11 repelling beads joined by 10 springs into a tree

Classical beads a to k move in three dimensions. Each of the springs ab, bc, cd, ce, cf, cg, ch, ci, cj, ck has the energy r²/2, and each of the 55 pairs of beads adds 1/r, r being their distance. Springs can cross. Enclose the lowest energy E₀.

Bounds are rounded outwards (lower ones down, upper ones up), the best c down, and energies in other dimensions up. Unless stated otherwise, gaps come from the printed bounds.

For any w > 0, 1/r ≥ m(w) − wr²/2 with m = (3/2)w^(1/3), and equality at w = 1/r³. Giving each pair a weight w leaves Σ m(w) plus a quadratic form in the positions, with the matrix Ω = L − L(w), where L is the springs' graph Laplacian and L(w) that of the weights. So Ω ⪰ 0 proves E₀ ≥ Σ m(w).

Equal weights. The degrees are 1, 2, 9, 1, 1, 1, 1, 1, 1, 1, 1, and det(λ − L) = λ(λ − 1)⁷(λ³ − 13λ² + 31λ − 11). Its lowest nonzero root, 0.4297, must cover the eigenvalue 11w of L(w), so w = 0.03906 (rounded down) and E₀ ≥ 27.99.

Paths. There are 10, 37, 8 pairs at graph distances D = 1, 2, 3. Try w = c/D³. By Cauchy–Schwarz a pair's r² is at most D times the sum of r² along a shortest path, so it loads each spring there by c/D², shared equally among such paths. The loads, divided by c, are
bc: 1 + 9/4 + 8/9 = 4.1389
cd ce cf cg ch ci cj ck: 1 + 8/4 + 1/9 = 3.1111
ab: 1 + 1/4 + 8/9 = 2.1389
Loads up to 1 keep Ω ⪰ 0, so c ≈ 0.2416. The unrounded c gives m ≈ 0.9343, 0.4671, 0.3114 and E₀ ≥ 29.11. Testing Ω directly allows c = 0.3682, for 33.50.

Free weights. E is convex in the Gram matrix of the beads, so its minimum in 10 dimensions is easy to find, and its unrounded distances give the best w, here rounded down.
pairs | D | r | w | m | r in 3D
ab | 1 | 1.261 | 0.499 | 1.1898 | 1.27
bc | 1 | 1.869 | 0.153 | 0.8023 | 1.93
cd ce cf cg ch ci cj ck | 1 | 1.545 | 0.27 | 0.9695 | 1.54–1.60
ac | 2 | 3.130 | 0.0326 | 0.4792 | 3.21
bd be bf bg bh bi bj bk | 2 | 2.614 | 0.056 | 0.5739 | 2.07–3.31
de df dg dh di dj dk ef eg eh ei ej ek fg fh fi fj fk gh gi gj gk hi hj hk ij ik jk | 2 | 2.305 | 0.0816 | 0.6506 | 1.74–2.92
ad ae af ag ah ai aj ak | 3 | 3.711 | 0.0195 | 0.4037 | 3.11–4.54
Ω has the diagonal 0.312, 0.9, 6.654, 0.083, 0.083, 0.083, 0.083, 0.083, 0.083, 0.083, 0.083, and exact elimination finds only the positive pivots 0.312, 0.1, 0.109, 0.001, 0.001, 0.001, 0.001, 0.001, 0.001, 0.0009. So E₀ ≥ 36.26. Weights of 14 digits (<0.01 s) give 36.28, and with the best of 150 descents in 3D,
36.28 ≤ E₀ ≤ 37.48.

Relative to the upper bound, the gap is 25% with equal weights, 22% with paths, 11% with the best c and 3.2% with free weights. The relaxed optimum spans 8 dimensions (numerically), with Σx² = 13.0, 2.66, 2.66, 2.66, 2.66, 2.66, 2.66, 2.66 along its principal axes. The trial has Σx² = 18.1, 7.39, 7.32. Of the gap, from unrounded values, under 0.1% is the quadratic form Ω, and the tangents lose over 99.9%, led by the rows of de (76.3%), bd (15.9%) and ad (7.4%). The best energies found in 1D (50.82) and in 2D (39.93) obey the same bound.